The ground-state spin of Fe₇ as a sulfide-bridged trigonal prism with one end capped

Site 1 is Fe²⁺ (s = 2); sites 2…7 are Fe³⁺ (s = 5/2). H = Σ J Sᵢ·Sⱼ over 12 bonds (model values, cm⁻¹):
J = 250 on 2–5, 3–6, 4–7
J = 200 on 1–2, 1–3, 1–4, 2–3, 2–4, 3–4, 5–6, 5–7, 6–7
Without diagonalizing, which total spin from 0 to 17 has the least energy E(S)? M is the total Sᶻ.

Bounds, including those in the coupled state's steps, are rounded outwards (lower ones down, upper ones up) unless marked “about”. Differences and the percentage come from the printed bounds.

Lieb–Mattis fails on the loop 1–2–3–1, with its 3 antiferromagnetic bonds. A best collinear state turns 3, 4, 5 down and frustrates 1–2, 3–4, 6–7, for an energy −15187.5 + 2×3500 = −8187.5 and |M| = 2.

S(A) sums the spins on the sites A, and a ⊗ b → c gives the sizes of two spins and of their sum. In a coupled state Sᵢ acts as gᵢS(A) (projection theorem), with g = 1 at first. Joining A to B adds the energy K times the product S(A)·S(B), where K = Σ J gᵢgⱼ over the bonds between them:
  Align S(1,5) to 9/2: g = 4/9 for s = 2 and 5/9 for s = 5/2.
  Align S(3,7) to 5: g = 1/2.
  S(3,7) with S₄, 5 ⊗ 5/2 → 5/2: product (8.75 − 30 − 8.75)/2 = −15, K = 200×(1/2) + 250×(1/2) = 225, energy −3375; g scales by (30 − 15)/8.75 = 12/7 and −5/7.
  S(3,4,7) with S₆, 5/2 ⊗ 5/2 → 1: product (2 − 8.75 − 8.75)/2 = −7.75, K = 250×(6/7) + 200×(6/7) = 2700/7, energy −20925/7; g scales by 1/2 and 1/2.
  S(1,5) with S(3,4,6,7), 9/2 ⊗ 1 → 7/2: product (15.75 − 24.75 − 2)/2 = −5.5, K = 200×(3/7)×(4/9) + 200×(−5/14)×(4/9) + 200×(1/2)×(5/9) + 200×(3/7)×(5/9) = 2300/21, energy −12650/21; g scales by (24.75 − 5.5)/15.75 = 11/9 and −2/9.
  S(1,3…7) with S₂, 7/2 ⊗ 5/2 → 1: product (2 − 15.75 − 8.75)/2 = −11.25, K = 200×(44/81) + 200×(−2/21) + 200×(5/63) + 250×(55/81) > 275.22, energy < −3096.
So min E ≤ −3375 − 20925/7 − 12650/21 − 3096 < −10062, with S = 1. A matrix-product state certifies E(1) ≤ −10552. Any sector with a lower bound above that is out.

Split H − 750M into solvable pieces, whose minima add up to a lower bound. M′ is a piece's own M:
  250 S₂·S₅ − 250M′ is least at 5/2 ⊗ 5/2 → 0: 250×(−8.75) − 250×0 = −2187.5; likewise S₃·S₆ and S₄·S₇
  100 S(5,6,7)² − 500M′ is least at spin 3/2: 100×3.75 − 500×(3/2) = −375
  100 S(1,2,3,4)² − 500M′ is least at spin 3/2: 100×3.75 − 500×(3/2) = −375
The pieces' fields total 500 on 1; 500 + 250 = 750 on 2…7. The field missing on single spins costs at most 250×2 = 500. Subtract the squares' s(s+1) terms, 5850. The sum is −3×2187.5 − 375 − 375 − 500 − 5850 = −13662.5, so at M = S, E(S) ≥ −13662.5 + 750S. That reaches −10552 at S ≈ 4.15, and excludes S ≥ 5.

A moment bound minimizes ⟨H⟩ requiring only ⟨O†O⟩ ≥ 0 for spin polynomials O of a given degree (at degree 3, scalars and vectors on connected sites), and that S² acts as S(S+1) in the moments used. Optimality adds two facts about a sector's lowest state: ⟨[H, Sᵢ·Sⱼ×Sₖ]⟩ = 0, and ⟨[O, [H, O]]⟩ ≥ 0 for O = Σ c Sᵢ·Sⱼ. Certified bounds on E(S) (costs are for S = 1), with a dash where one wasn't run:
S | multiplets | degree 1 (6 moments, <0.1 s) ≥ | degree 2 (56, <0.1 s) ≥ | + optimality (56, <0.1 s) ≥ | + degree 3 (286, 0.4 s) ≥ | trial ≤
0 | 475 | −12158 | −10749 | −10695 | −10523 | −10467
1 | 1365 | −12267 | −10820 | −10763 | −10619 | −10552
2 | 2085 | −12113 | −10692 | −10630 | −10506 | −10492
3 | 2555 | −11769 | −10286 | – | – | –
4 | 2745 | −11239 | −9690 | – | – | –
The spins not listed are already excluded.

Degree 1 removes none; degree 2 removes S = 3 and 4; optimality removes none; degree 3 removes S = 0 and 2. E(1) is enclosed to 67 cm⁻¹ (0.63% of 10552). So the ground state has S = 1, and not the collinear 2. The lowest level of another spin lies between −10523 + 10552 = 29 and −10492 + 10619 = 127 cm⁻¹ higher. In H − hM, no higher spin crosses before h = −10506 + 10552 = 46 cm⁻¹, about 49 T at g = 2 (0.9337 cm⁻¹ per tesla).

Uncertified mean ⟨Sᶻᵢ⟩ at M = S = 1 in the last relaxation (trial state in brackets): 1.43 (1.43) on {1}, −0.33 (−0.31) on {2,3,4}, 0.18 (0.17) on {5,6,7}. Over all sites they add up to M, apart from rounding.